# Onsager's bound, improved by the squares of the random-phase approximation: 6 electrons in 5 orbitals of NF at 1.13 Å

NF, with its nuclei 1.13 Å apart along z. We keep 6 electrons in 5 localized ROHF/cc-pVTZ orbitals of the triplet, and freeze the other 10. Filled in the mean field: 1 = σ(N–F), 2 = s(N). Half filled: 3 = px(N), 4 = py(N). Empty: 5 = σ*(N–F).

H = Σ h_pq E_pq + ½ Σ (pq|rs) (E_pq E_rs − δ_qr E_ps), where E_pq = a†_p↑ a_q↑ + a†_p↓ a_q↓. It is defined by these rounded integrals, in millihartree, with h_pq = h_qp and (pq|rs) = (qp|rs) = (rs|pq). Any others are zero.
h11 = −4735, h22 = −3676, h33 = −3372, h44 = −3372, h55 = −3023, h12 = −245, h15 = −222, h25 = −80
(11|11) = 1055, (11|22) = 491, (11|33) = 588, (11|44) = 588, (11|55) = 842, (22|22) = 741, (22|33) = 639, (22|44) = 639, (22|55) = 573, (33|33) = 667, (33|44) = 605, (33|55) = 616, (44|44) = 667, (44|55) = 616, (55|55) = 778
(12|12) = 12, (13|13) = 20, (14|14) = 20, (15|15) = 200, (23|23) = 114, (24|24) = 114, (25|25) = 60, (34|34) = 31, (35|35) = 39, (45|45) = 39
(11|12) = 4, (11|15) = −116, (11|25) = 94, (22|12) = −2, (22|15) = 108, (22|25) = −65, (33|12) = 17, (33|15) = 79, (33|25) = 8, (44|12) = 17, (44|15) = 79, (44|25) = 8, (55|12) = 4, (55|15) = −23, (55|25) = 46
(12|15) = 29, (12|25) = 16, (13|23) = 22, (13|35) = 20, (14|24) = 22, (14|45) = 20, (15|25) = −24, (23|35) = 30, (24|45) = 30

Proved bounds are rounded outwards, the gaps between them come from the printed numbers, and a number after “at most” is rounded up. Means, estimates and other approximate numbers below are rounded one at a time, so a list of them can miss its exact total in the last digit, and one that shows as zero may just be small. The bounds and gains that are used to compare choices come from unrounded coefficients, so a proof with rounded ones can differ from them. Choices that are combined are tuned again together, so their gains do not simply add.

The aim is to bound the lowest energy E of 6 electrons from below, by writing H as nonnegative operators plus a one-electron operator. Write E12 for E_pq with p = 1 and q = 2, n1 = E11, T12 = E12 + E21 and |A|² = A†A.

## The repulsion as a sum of squares

Measure the densities from their mean-field values: δn1 = n1 − 2, δn2 = n2 − 2, δn3 = n3 − 1, δn4 = n4 − 1 and δn5 = n5. Let X_pq be δn_p for p = q and T_pq for p < q, and W = ½ Σ (pq|rs) X_pq X_rs, summed over p ≤ q and r ≤ s. Then H − W = Σ h_pq E_pq + J − S. Here J is the mean field's Hartree potential less its Hartree energy, and S = ½ Σ (pr|rq) E_pq is the self-interaction:
J = −11736 + 4268 n1 + 3742 n2 + 3726 n3 + 3726 n4 + 4062 n5 + 38 T12 + 142 T15 + 74 T25
S = 653.5 n1 + 520.5 n2 + 435.5 n3 + 435.5 n4 + 558 n5 + 11 T12 − 41.5 T15 + 35 T25

Completing the square in each X in turn (a Cholesky factorization) writes W as a sum of squares of Hermitian operators, whose weights are all positive: δn1 528, δn2 256, δn3 39, δn4 38, δn5 18, T12 2.5, T13 10, T14 10, T15 18, T23 45, T24 45, T25 1.2, T34 16, T35 9.1, T45 9.1. Dropping W, as Onsager did, leaves
H ≥ −11736 − 1120.5 n1 − 454.5 n2 − 81.5 n3 − 81.5 n4 + 481 n5 − 218 T12 − 38.5 T15 − 41 T25
A one-electron operator is least when the lowest eigenvectors of its matrix are filled with two electrons each. Its eigenvalues, rounded down, are −1187, −390.5, −81.5, −81.5 and 483.3, so E ≥ −11736 − 2·1187 − 2·390.5 − 2·81.5 = −15054. Here and below, weights and slacks are shown rounded, but the weights' signs and the bounds on the eigenvalues were checked in exact arithmetic.

## A trial state

H is small enough to diagonalize numerically, so we use the ground state and its energy to choose a short trial state, allowing up to seven configurations and 26 determinants in all. For an upper bound, mix these configurations, where |22↑↑0⟩ means a†_1↑ a†_1↓ a†_2↑ a†_2↓ a†_3↑ a†_4↑ acting on the vacuum, and so on:
φ1 = |22↑↑0⟩
φ2 = |02↑↑2⟩
φ3 = |2↑↑↑↓⟩ − |2↑↑↓↑⟩ − |2↑↓↑↑⟩ + |2↓↑↑↑⟩
φ4 = |20↑↑2⟩
φ5 = |↑↓↑↑2⟩ − |↓↑↑↑2⟩
The determinant |22↑↑0⟩ has the energy −2·4735 − 2·3676 − 3372 − 3372 + 1055 + 741 + 4·491 + 2·588 + 2·588 + 2·639 + 2·639 + 605 − 2·12 − 20 − 20 − 114 − 114 − 31 = −14616. By the Slater–Condon rules, the lower triangle of ⟨φi|H + 14616|φj⟩ is
φ1: 0
φ2: 200, 3453
φ3: 120, 0, 4484
φ4: 60, 12, −120, 2429
φ5: 48, −406, 80, −394, 5092
Take ψ = 100 φ1 − 6 φ2 − 3 φ3 − 3 φ4 − 2 φ5. Then ⟨ψ|H + 14616|ψ⟩ = −175547 and ⟨ψ|ψ⟩ = 10089, so E ≤ −14616 − 175547/10089 ≤ −14633.3.

## Where the slack is

Dropping W treats every X as if it could stay at zero. But in |22↑↑0⟩ a transition density T_ia, from an orbital i to an emptier orbital a, has ⟨T_ia²⟩ = n_i − n_a, so the loss should be near ½ Σ (n_i − n_a)(ia|ia) = 0.5·20 + 0.5·20 + 200 + 0.5·114 + 0.5·114 + 60 + 0.5·39 + 0.5·39 = 433. The bounds are in fact about 420.7 apart, of which ⟨W⟩ in ψ is 398.7, and 21.9 is the one-electron operator's mean in ψ above its minimum. Rounding accounts for the remaining 0.1.

## Squares that nearly vanish on the ground state

The de-excitation E_ia gives zero on the mean-field state, so a square built around it wastes little. With a little T_ia added, w E_ia + c T_ia = (w + c) E_ia + c E_ai has the form of an annihilation operator of the random-phase approximation. For any C = Σ c_pq X_pq and w > 0,
|w E_ia + C|²/w = w E_ai E_ia + ½ (T_ia C + C T_ia) + C²/w + ½ [E_ai − E_ia, C].
The two middle terms come out of W. The commutator is a one-electron operator, by [E_pq, E_rs] = δ_qr E_ps − δ_ps E_rq. The first term has to be paid for by the gap between the two orbitals' levels, which are the coefficients of n_i and n_a in the bound on H above. The operator E_ai E_ia is at most 2, and vanishes if a is empty or i is full, so for any split w = u + v with u, v ≥ 0,
2u (2 − n_i) + 2v n_a − w E_ai E_ia ≥ 0.
Subtracting this from H raises level i by 2u and lowers level a by 2v. For an estimate take C = c T_ia alone. It uses up the term ½ K T_ia² of W, where K = (ia|ia), when c + c²/w = K/2, and its commutator c (n_a − n_i) then gains c for each electron that i has more than a. The levels meet when 2w + 2c reaches their gap Δ, which gives c = KΔ/(2K + 2Δ).

| excitation i → a | K | Δ | c | w | estimated gain |
| --- | --- | --- | --- | --- | --- |
| 1 → 3 | 20 | 1039 | 10 | 510 | 10 |
| 1 → 4 | 20 | 1039 | 10 | 510 | 10 |
| 1 → 5 | 200 | 1601.5 | 89 | 712 | 178 |
| 2 → 3 | 114 | 373 | 44 | 143 | 44 |
| 2 → 4 | 114 | 373 | 44 | 143 | 44 |
| 2 → 5 | 60 | 935.5 | 28 | 440 | 56 |
| 3 → 5 | 39 | 562.5 | 18 | 263 | 18 |
| 4 → 5 | 39 | 562.5 | 18 | 263 | 18 |

Excitations that share an orbital have to share its distance from the Fermi level, so begin with the best set that share none, leaving out any that gains under a tenth as much as the largest. That is 1 → 5 and 2 → 3, for an estimated gain of 222. Once T_ia² is used up, W can stay positive only if its other terms with T_ia go too. So each further X_pq enters C with about (ia|pq)/(1 + 2c/w), less whatever any other squares already take of that coupling. Since all the levels have to fit around one Fermi level, we take w and its split into u and v from a numerical optimization of every coefficient, and then tune them to suit this rule for C.

For 1 → 5 take u = 390 and v = 100:
1560 − 780 n1 + 200 n5 − 490 E51E15 ≥ 0
|490 E15 + C15|²/490 ≥ 0, with C15 = 85 T15 − 86 δn1 + 80 δn2 + 59 δn3 + 59 δn4 − 17 δn5 + 22 T12 − 18 T25
½ [E51 − E15, C15] = −85 n1 + 85 n5 + 9 T12 − 34.5 T15 + 11 T25

For 2 → 3 take u = 24 and v = 0:
96 − 48 n2 − 24 E32E23 ≥ 0
|24 E23 + C23|²/24 ≥ 0, with C23 = 26.8 T23 + 7 T13 + 9 T35
½ [E32 − E23, C23] = −26.8 n2 + 26.8 n3 − 3.5 T12 − 4.5 T25

Subtract all these nonnegative operators from H. An exact Cholesky factorization confirms that what remains of W is still a sum of squares. Its terms in the T_ia² are roughly
8.0 T13² + 10 T14² + 0.26 T15² + 0.27 T23² + 57 T24² + 29 T25² + 16 T35² + 20 T45²
Dropping it leaves
H ≥ −13392 − 255.5 n1 − 379.7 n2 − 108.3 n3 − 81.5 n4 + 196 n5 − 223.5 T12 − 4 T15 − 47.5 T25
Its eigenvalues, rounded down, are −551.8, −108.3, −88, −81.5 and 200.4, so E ≥ −13392 − 2·551.8 − 2·108.3 − 2·88 = −14888.2.

The lower bound is at most 254.9 below the upper bound. Evaluating each nonnegative part in ψ shows where that slack lies.

| part | slack |
| --- | --- |
| the bound on E51E15 | 5.1 |
| the square for 1 → 5 | 10.7 |
| the bound on E32E23 | 0.2 |
| the square for 2 → 3 | 32.3 |
| what remains of W | 165.1 |
| the one-electron part | 41.5 |

## What to add next

- A square for another excitation takes its exchange integral out of W, but competes for the same gaps.
- The bound on E_ai E_ia is loose when both electrons have moved from i to a. Squares of pair operators can put that slack to use. A plain square leaves a loss of K − 2c = K²/(K + Δ), which is roughly twice the pair's true correlation energy, so they should win back about half of that.
- Any sum q of the δn is an integer, so q(q + 1) ≥ 0 and q(q − 1) ≥ 0. Subtracting a multiple of the first spends some of W to lower those orbitals' levels, and of the second to raise them, which can leave more room for u and v.
- A leftover term in T_ia lets the one-electron part mix i and a without paying any repulsion. Centring the squares on another density adds that density's potential, which can cancel the term.

With every coefficient optimized numerically, the inequalities used so far would give about −14883.5. The table has a selection of candidates. Of the other excitations, we try only the five with the largest estimated gains. The last column is how much each candidate would add to that, optimized in the same way (computed, not proved).

| candidate | evidence | gain |
| --- | --- | --- |
| a square for 1 → 3 | what remains of W's T13² term is 8 in ψ, and level 3 is now 147 above level 1 | 0.1 |
| a square for 2 → 4 | what remains of W's T24² term is 57 in ψ, and level 4 is now 298 above level 2 | 55.1 |
| a square for 2 → 5 | what remains of W's T25² term is 55 in ψ, and level 5 is now 576 above level 2 | 54.9 |
| a square for 3 → 5 | what remains of W's T35² term is 16 in ψ, and level 5 is now 304 above level 3 | 22.3 |
| a square for 4 → 5 | what remains of W's T45² term is 20 in ψ, and level 5 is now 278 above level 4 | 4.8 |
| pair squares for 1 → 5 | ½ K²/(K + Δ) ≈ 11.1 | 11.1 |
| a downward shift of level 3 | now at −108 | 0.0 |
| an upward shift of level 3 | now at −108 | 12.2 |
| a downward shift of level 4 | now at −82 | 11.9 |
| an upward shift of level 4 | now at −82 | 0.0 |
| new centres | T25 has the coefficient −48, and level 5 is now 576 above level 2 | 32.2 |

Go through the best candidates in order of gain, keeping each that still adds enough to those already kept, up to three now and two more in a second and last round. What counts as enough is set afresh in each round, from its best gain and the distance to the upper bound. Take a square for 2 → 4 and a square for 2 → 5, for a bound of about −14775.2. We also tried new centres and a square for 3 → 5, each on top of the two taken, but the gains were only 1.4 and 7.0.

After that the others would add: a square for 1 → 3, 4.4; a square for 3 → 5, 7.0; a square for 4 → 5, 7.0; pair squares for 1 → 5, 14.6; a downward shift of level 3, 0.0; an upward shift of level 3, 0.0; a downward shift of level 4, 0.0; an upward shift of level 4, 0.0; new centres, 1.4.

Take pair squares for 1 → 5 as well, for a bound of about −14760.6.

## The improved proof

Start again from Onsager's form of H, with new weights and with operators D in place of the C. The weights are found as before, and the D follow the same rule as the C. With that rule and the rounding, the proof can fall short of the optimized bound.

With the pair operator P_p = a_p↓ a_p↑, the bound on E_ai E_ia still holds after subtracting 2u |P_i†|² + 2v |P_a|². Put in their place 2u |P_i† + t P_a†|² + 2v |P_a + t P_i|², which nearly vanish if −t is near the amplitude for moving the pair from i to a. Since 2 (P_a†P_i + P_i†P_a) = T_ia² − 2 E_ai E_ia + n_a − n_i, 2|P_i|² ≤ n_i and 2|P_a†|² ≤ 2 − n_a, that gives
2u (2 − n_i) + 2v n_a + ½ s (T_ia² + n_a − n_i) + u t² (2 − n_a) + v t² n_i − w E_ai E_ia ≥ 0,
where s = 2 (u + v) t and w = u + v + s. We round u t² and v t² up.

For 1 → 5 take u = 230, v = 110 and s = 78, so that t ≈ 0.11:
926.2 − 497.5 n1 + 255.9 n5 + 39 T15² − 418 E51E15 ≥ 0
|418 E15 + D15|²/418 ≥ 0, with D15 = 53.8 T15 − 89 δn1 + 84 δn2 + 63 δn3 + 63 δn4 − 17 δn5 + 24 T12 − 14.4 T25
½ [E51 − E15, D15] = −53.8 n1 + 53.8 n5 + 7.2 T12 − 36 T15 + 12 T25

For 2 → 3 take u = 37 and v = 0:
148 − 74 n2 − 37 E32E23 ≥ 0
|37 E23 + D23|²/37 ≥ 0, with D23 = 31 T23 + 8 T13 + 11 T35
½ [E32 − E23, D23] = −31 n2 + 31 n3 − 4 T12 − 5.5 T25

For 2 → 4 take u = 37 and v = 0:
148 − 74 n2 − 37 E42E24 ≥ 0
|37 E24 + D24|²/37 ≥ 0, with D24 = 31 T24 + 8 T14 + 11 T45
½ [E42 − E24, D24] = −31 n2 + 31 n4 − 4 T12 − 5.5 T25

For 2 → 5 take u = 0 and v = 120:
240 n5 − 120 E52E25 ≥ 0
|120 E25 + D25|²/120 ≥ 0, with D25 = 24.3 T25 + 62 δn1 − 42 δn2 + 9 δn3 + 9 δn4 + 32 δn5 + 13 T12 − 4.1 T15
½ [E52 − E25, D25] = −24.3 n2 + 24.3 n5 + 2.05 T12 + 6.5 T15 − 37 T25

Subtract all these nonnegative operators from H. An exact Cholesky factorization confirms that what remains of W is still a sum of squares. Its terms in the T_ia² are roughly
8.3 T13² + 8.3 T14² + 0.14 T15² + 0.027 T23² + 0.027 T24² + 0.28 T25² + 16 T35² + 16 T45²
Dropping it leaves
H ≥ −12958.2 − 569.2 n1 − 220.2 n2 − 112.5 n3 − 112.5 n4 − 93 n5 − 219.25 T12 − 9 T15 − 5 T25
Its eigenvalues, rounded down, are −675.1, −114.6, −112.5, −112.5 and −92.9, so E ≥ −12958.2 − 2·675.1 − 2·114.6 − 2·112.5 = −14762.6.

The lower bound is at most 129.3 below the upper bound. Evaluating each nonnegative part in ψ shows where that slack lies.

| part | slack |
| --- | --- |
| the bound on E51E15 | 3.9 |
| the square for 1 → 5 | 3.5 |
| the bound on E32E23 | 0.3 |
| the square for 2 → 3 | 27.9 |
| the bound on E42E24 | 0.3 |
| the square for 2 → 4 | 27.9 |
| the bound on E52E25 | 3.1 |
| the square for 2 → 5 | 7.1 |
| what remains of W | 51.6 |
| the one-electron part | 3.6 |
| rounding of the total and of the rows above | 0.1 |

## Result

So −14762.6 ≤ E ≤ −14633.3 is proved for this Hamiltonian. The window is 129.3 millihartree wide, against the 17.3 by which the upper bound lies below the mean-field determinant. Diagonalizing in floating point gives E ≈ −14634.1, which isn't part of the proof.

# The same method for one C–C σ bond and one C–H σ bond of 1,4-pentadiene with its C3–C4 bond stretched to 3.15 Å

1,4-pentadiene (C₅H₈, SMILES C=CCC=C, with its heavy atoms numbered from the left), with its C3–C4 bond stretched from 1.50 to 3.15 Å. Bond lengths in Å: C3–H9 1.09. We keep 4 electrons in 4 localized RHF/6-31G orbitals, and freeze the other 34. Filled in the mean field: 1 = σ(C3–H9), 2 = σ(C3–C4). Empty: 3 = σ*(C3–C4), 4 = σ*(C3–H9). The exchange integrals (pq|pq) listed below are rounded up, to keep the repulsion positive.

H = Σ h_pq E_pq + ½ Σ (pq|rs) (E_pq E_rs − δ_qr E_ps), where E_pq = a†_p↑ a_q↑ + a†_p↓ a_q↓. It is defined by these rounded integrals, in units of 5 millihartree, with h_pq = h_qp and (pq|rs) = (qp|rs) = (rs|pq). Any others are zero.
h11 = −390, h22 = −251, h33 = −242, h44 = −212, h12 = −3, h13 = −4, h14 = −19, h23 = −44, h24 = −6, h34 = −9
(11|11) = 138, (11|22) = 58, (11|33) = 70, (11|44) = 127, (22|22) = 78, (22|33) = 78, (22|44) = 57, (33|33) = 86, (33|44) = 69, (44|44) = 128
(12|12) = 4, (13|13) = 5, (14|14) = 32, (23|23) = 33, (24|24) = 3, (34|34) = 4
(11|12) = −2, (11|13) = −1, (11|14) = 1, (11|23) = 27, (11|24) = 5, (22|12) = 3, (22|13) = 3, (22|14) = 10, (22|23) = −6, (22|24) = −1, (22|34) = 1, (33|12) = 3, (33|13) = 3, (33|14) = 15, (33|23) = 3, (33|24) = −1, (44|12) = −2, (44|13) = −1, (44|14) = −3, (44|23) = 26, (44|24) = 4, (44|34) = −1
(12|13) = 4, (12|14) = 3, (12|23) = 1, (12|24) = 1, (12|34) = 2, (13|14) = 2, (13|23) = 1, (13|24) = 2, (13|34) = 3, (14|23) = 9, (14|24) = −2, (14|34) = −1, (23|24) = 1, (23|34) = −1, (24|34) = 2

The aim is to bound the lowest energy E of 4 electrons from below, by writing H as nonnegative operators plus a one-electron operator.

## The repulsion as a sum of squares

Measure the densities from their mean-field values: δn1 = n1 − 2, δn2 = n2 − 2, δn3 = n3 and δn4 = n4. Then H − W = Σ h_pq E_pq + J − S.
J = −664 + 392 n1 + 272 n2 + 296 n3 + 368 n4 + 2 T12 + 4 T13 + 22 T14 + 42 T23 + 8 T24 + 2 T34
S = 89.5 n1 + 59 n2 + 64 n3 + 83.5 n4 + T13 + T14 + 1.5 T23 + 2.5 T24 + T34

Completing the square in each X in turn (a Cholesky factorization) writes W as a sum of squares of Hermitian operators, whose weights are all positive: δn1 69, δn2 27, δn3 3.2, δn4 5.3, T12 1.8, T13 0.49, T14 10, T23 7.1, T24 0.58, T34 0.83. Dropping W, as Onsager did, leaves
H ≥ −664 − 87.5 n1 − 38 n2 − 10 n3 + 72.5 n4 − T12 − T13 + 2 T14 − 3.5 T23 − 0.5 T24 − 8 T34
Its eigenvalues, rounded down, are −87.56, −38.43, −10.32 and 73.29, so E ≥ −664 − 2·87.56 − 2·38.43 = −915.98.

## A trial state

H is small enough to diagonalize numerically, so we use the ground state and its energy to choose a short trial state, allowing up to seven configurations and 26 determinants in all. For an upper bound, mix these configurations, where |2↑↓0⟩ means a†_1↑ a†_1↓ a†_2↑ a†_3↓ acting on the vacuum, and so on:
φ1 = |2200⟩
φ2 = |2020⟩
φ3 = |0202⟩
φ4 = |0022⟩
φ5 = |↑↑↓↓⟩ − 2|↑↓↑↓⟩ + |↑↓↓↑⟩ + |↓↑↑↓⟩ − 2|↓↑↓↑⟩ + |↓↓↑↑⟩
φ6 = |2↑↓0⟩ − |2↓↑0⟩
φ7 = |20↑↓⟩ − |20↓↑⟩
The determinant |2200⟩ has the energy −2·390 − 2·251 + 138 + 78 + 4·58 − 2·4 = −842. By the Slater–Condon rules, the lower triangle of ⟨φi|H + 842|φj⟩ is
φ1: 0
φ2: 33, 72
φ3: 32, 0, 344
φ4: 0, 32, 33, 416
φ5: 54, 42, 42, 54, 2814
φ6: 0, 18, 0, 0, 36, 130
φ7: 2, −22, 0, −4, 12, −2, 352
Take ψ = 100 φ1 − 40 φ2 − 9 φ3 + 4 φ4 − φ5 + 5 φ6 − 3 φ7. Then ⟨ψ|H + 842|ψ⟩ = −196192 and ⟨ψ|ψ⟩ = 11777, so E ≤ −842 − 196192/11777 ≤ −858.65.

## Where the slack is

Dropping W treats every X as if it could stay at zero. But in |2200⟩ a transition density T_ia, from an orbital i to an emptier orbital a, has ⟨T_ia²⟩ = n_i − n_a, so the loss should be near ½ Σ (n_i − n_a)(ia|ia) = 5 + 32 + 33 + 3 = 73. The bounds are in fact about 57.33 apart, of which ⟨W⟩ in ψ is 46.19, and 11.13 is the one-electron operator's mean in ψ above its minimum. Rounding accounts for the remaining 0.01.

## Squares that nearly vanish on the ground state

| excitation i → a | K | Δ | c | w | estimated gain |
| --- | --- | --- | --- | --- | --- |
| 1 → 3 | 5 | 77.5 | 2.35 | 36.4 | 4.7 |
| 1 → 4 | 32 | 160 | 13.33 | 66.7 | 26.7 |
| 2 → 3 | 33 | 28 | 7.57 | 6.4 | 15.1 |
| 2 → 4 | 3 | 110.5 | 1.46 | 53.8 | 2.9 |

Excitations that share an orbital have to share its distance from the Fermi level, so begin with the best set that share none, leaving out any that gains under a tenth as much as the largest. That is 1 → 4 and 2 → 3, for an estimated gain of 41.8. Once T_ia² is used up, W can stay positive only if its other terms with T_ia go too. So each further X_pq enters C with about (ia|pq)/(1 + 2c/w), less whatever any other squares already take of that coupling.

For 1 → 4 take u = 25 and v = 26:
100 − 50 n1 + 52 n4 − 51 E41E14 ≥ 0
|51 E14 + C14|²/51 ≥ 0, with C14 = 12.75 T14 − 0.2 δn1 + 6.9 δn2 + 10 δn3 − 2.9 δn4 + 2 T12 + 1.3 T13 + 4.88 T23 − 1.4 T24 − 0.6 T34
½ [E41 − E14, C14] = −12.75 n1 + 12.75 n4 + 0.7 T12 + 0.3 T13 + 1.35 T14 + T24 + 0.65 T34

For 2 → 3 take u = 2.3 and v = 2.2:
9.2 − 4.6 n2 + 4.4 n3 − 4.5 E32E23 ≥ 0
|4.5 E23 + C23|²/4.5 ≥ 0, with C23 = 6.52 T23 + 6.9 δn1 − 1.9 δn2 + 0.3 δn3 + 6.8 δn4 + 0.2 T12 + 0.2 T13 + 0.43 T14 + 0.3 T24 − 0.2 T34
½ [E32 − E23, C23] = −6.52 n2 + 6.52 n3 − 0.1 T12 + 0.1 T13 − 1.1 T23 + 0.1 T24 + 0.15 T34

Subtract all these nonnegative operators from H. An exact Cholesky factorization confirms that what remains of W is still a sum of squares. Its terms in the T_ia² are roughly
2.5 T13² + 0.021 T14² + 0.066 T23² + 1.4 T24²
Dropping it leaves
H ≥ −773.2 − 24.75 n1 − 26.88 n2 − 20.92 n3 + 7.75 n4 − 1.6 T12 − 1.4 T13 + 0.65 T14 − 2.4 T23 − 1.6 T24 − 8.8 T34
Its eigenvalues, rounded down, are −29.26, −23.97, −21.87 and 10.28, so E ≥ −773.2 − 2·29.26 − 2·23.97 = −879.66.

The lower bound is at most 21.01 below the upper bound.

| part | slack |
| --- | --- |
| the bound on E41E14 | 0.95 |
| the square for 1 → 4 | 2.14 |
| the bound on E32E23 | 1.25 |
| the square for 2 → 3 | 2.38 |
| what remains of W | 9.38 |
| the one-electron part | 4.90 |
| rounding of the total and of the rows above | 0.01 |

## What to add next

With every coefficient optimized numerically, the inequalities used so far would give about −879.23. The table has a selection of candidates. The last column is how much each candidate would add to that, optimized in the same way (computed, not proved).

| candidate | evidence | gain |
| --- | --- | --- |
| a square for 1 → 3 | what remains of W's T13² term is 4.2 in ψ, and level 3 is now 3.8 above level 1 | 1.04 |
| a square for 2 → 4 | what remains of W's T24² term is 2.5 in ψ, and level 4 is now 34.6 above level 2 | 3.77 |
| pair squares for 1 → 4 | ½ K²/(K + Δ) ≈ 2.67 | 2.34 |
| pair squares for 2 → 3 | ½ K²/(K + Δ) ≈ 8.93 | 2.75 |
| a downward shift of levels 1 and 4 | now at −24.8 and 7.8 | 0.00 |
| an upward shift of levels 2 and 3 | now at −26.9 and −20.9 | 0.00 |
| new centres | T23 has the coefficient −2.4, and level 3 is now 6.0 above level 2 | 4.22 |

Take new centres, a square for 2 → 4 and pair squares for 2 → 3, for a bound of about −870.98.

After that the others would add: a square for 1 → 3, 2.15; pair squares for 1 → 4, 2.39; a downward shift of levels 1 and 4, 0.00; an upward shift of levels 2 and 3, 0.00.

Take pair squares for 1 → 4 and a square for 1 → 3 as well, for a bound of about −866.30.

## The improved proof

Start again from Onsager's form of H, with new weights and with operators D in place of the C.

For 1 → 4 take u = 13.8, v = 26.7 and s = 11, so that t ≈ 0.14:
55.72 − 32.6 n1 + 58.64 n4 + 5.5 T14² − 51.5 E41E14 ≥ 0
|51.5 E14 + D14|²/51.5 ≥ 0, with D14 = 8.88 T14 − 0.4 δn1 + 7.7 δn2 + 11 δn3 − 3.4 δn4 + 2.1 T12 + 1.3 T13 + 5.08 T23 − 1.44 T24 − 0.7 T34
½ [E41 − E14, D14] = −8.88 n1 + 8.88 n4 + 0.72 T12 + 0.35 T13 + 1.5 T14 + 1.05 T24 + 0.65 T34

For 2 → 3 take u = 2, v = 1.8 and s = 3.7, so that t ≈ 0.49:
8.96 − 5.42 n2 + 4.97 n3 + 1.85 T23² − 7.5 E32E23 ≥ 0
|7.5 E23 + D23|²/7.5 ≥ 0, with D23 = 7.2 T23 + 9.2 δn1 − 2.6 δn2 + 0.3 δn3 + 9.1 δn4 + 0.2 T12 + 0.17 T13 + 0.74 T14 + 0.34 T24 − 0.4 T34
½ [E32 − E23, D23] = −7.2 n2 + 7.2 n3 − 0.085 T12 + 0.1 T13 − 1.45 T23 + 0.2 T24 + 0.17 T34

For 2 → 4 take u = 0 and v = 3.9:
7.8 n4 − 3.9 E42E24 ≥ 0
|3.9 E24 + D24|²/3.9 ≥ 0, with D24 = 1.05 T24 + 2.9 δn1 − 0.5 δn2 − 0.5 δn3 + 2.1 δn4 + 0.3 T12 + 0.52 T13 − 0.11 T14 + 0.17 T23 + T34
½ [E42 − E24, D24] = −1.05 n2 + 1.05 n4 + 0.055 T12 + 0.15 T14 − 0.5 T23 − 1.3 T24 + 0.085 T34

For 1 → 3 take u = 5.9 and v = 0:
23.6 − 11.8 n1 − 5.9 E31E13 ≥ 0
|5.9 E13 + D13|²/5.9 ≥ 0, with D13 = 1.82 T13 − 1.3 δn1 + 1.8 δn2 + 1.6 δn3 − 1.1 δn4 + 2.3 T12 + 0.15 T14 + 0.13 T23 + 0.78 T24 + 1.7 T34
½ [E31 − E13, D13] = −1.82 n1 + 1.82 n3 − 0.065 T12 − 1.45 T13 − 0.85 T14 + 1.15 T23 + 0.075 T34

To recentre, replace each X by X − x in the D and in what remains of W, and each E_ia in its square by E_ia − x_ia/2. These squares stay nonnegative, and the commutators don't change. The x are tuned numerically along with the weights, and x_ia tends to have the opposite sign to the leftover coefficient of T_ia:
−0.04 for δn1, −0.4 for δn2, 0.38 for δn3, 0.04 for δn4, 0.24 for T12, −0.12 for T13, −0.06 for T14, 0.26 for T34
The old squares minus the new ones is linear in the X, and joins the one-electron part. It is Σ (pq|rs) x_pq (X_rs − ½ x_rs) + ½ Σ (w − 2s) x_ia (T_ia − ½ x_ia). That comes to
−2.60419 + 2.54 n1 − 1.58 n2 + 0.9 n3 + 3.02 n4 + 0.76 T12 + 0.606 T13 − 1.045 T14 + 2.82 T23 + 0.62 T24 + 0.78 T34

Subtract all these nonnegative operators from H. An exact Cholesky factorization confirms that what remains of W is still a sum of squares. Its terms in the T_ia² are roughly
0.013 T13² + 0.0089 T14² + 0.027 T23² + 0.0085 T24²
Dropping it leaves
H ≥ −754.88419 − 29.86 n1 − 25.91 n2 − 23.09 n3 − 0.85 n4 − 0.865 T12 + 0.606 T13 + 0.155 T14 + 0.12 T23 + 0.17 T24 − 8.2 T34
Its eigenvalues, rounded down, are −30.14, −25.76, −25.67 and 1.84, so E ≥ −754.88419 − 2·30.14 − 2·25.76 = −866.68419.

The lower bound is at most 8.04 below the upper bound.

| part | slack |
| --- | --- |
| the bound on E41E14 | 0.30 |
| the square for 1 → 4 | 0.82 |
| the bound on E32E23 | 0.08 |
| the square for 2 → 3 | 0.70 |
| the bound on E42E24 | 0.13 |
| the square for 2 → 4 | 0.76 |
| the bound on E31E13 | 0.19 |
| the square for 1 → 3 | 1.44 |
| what remains of W | 2.32 |
| the one-electron part | 1.28 |
| rounding of the total and of the rows above | 0.02 |

## Result

So, rounding outwards, −866.69 ≤ E ≤ −858.65 is proved for this Hamiltonian. The window is 8.04 wide (about 40 millihartree), against the 16.65 by which the upper bound lies below the mean-field determinant. Diagonalizing in floating point gives E ≈ −858.98, which isn't part of the proof.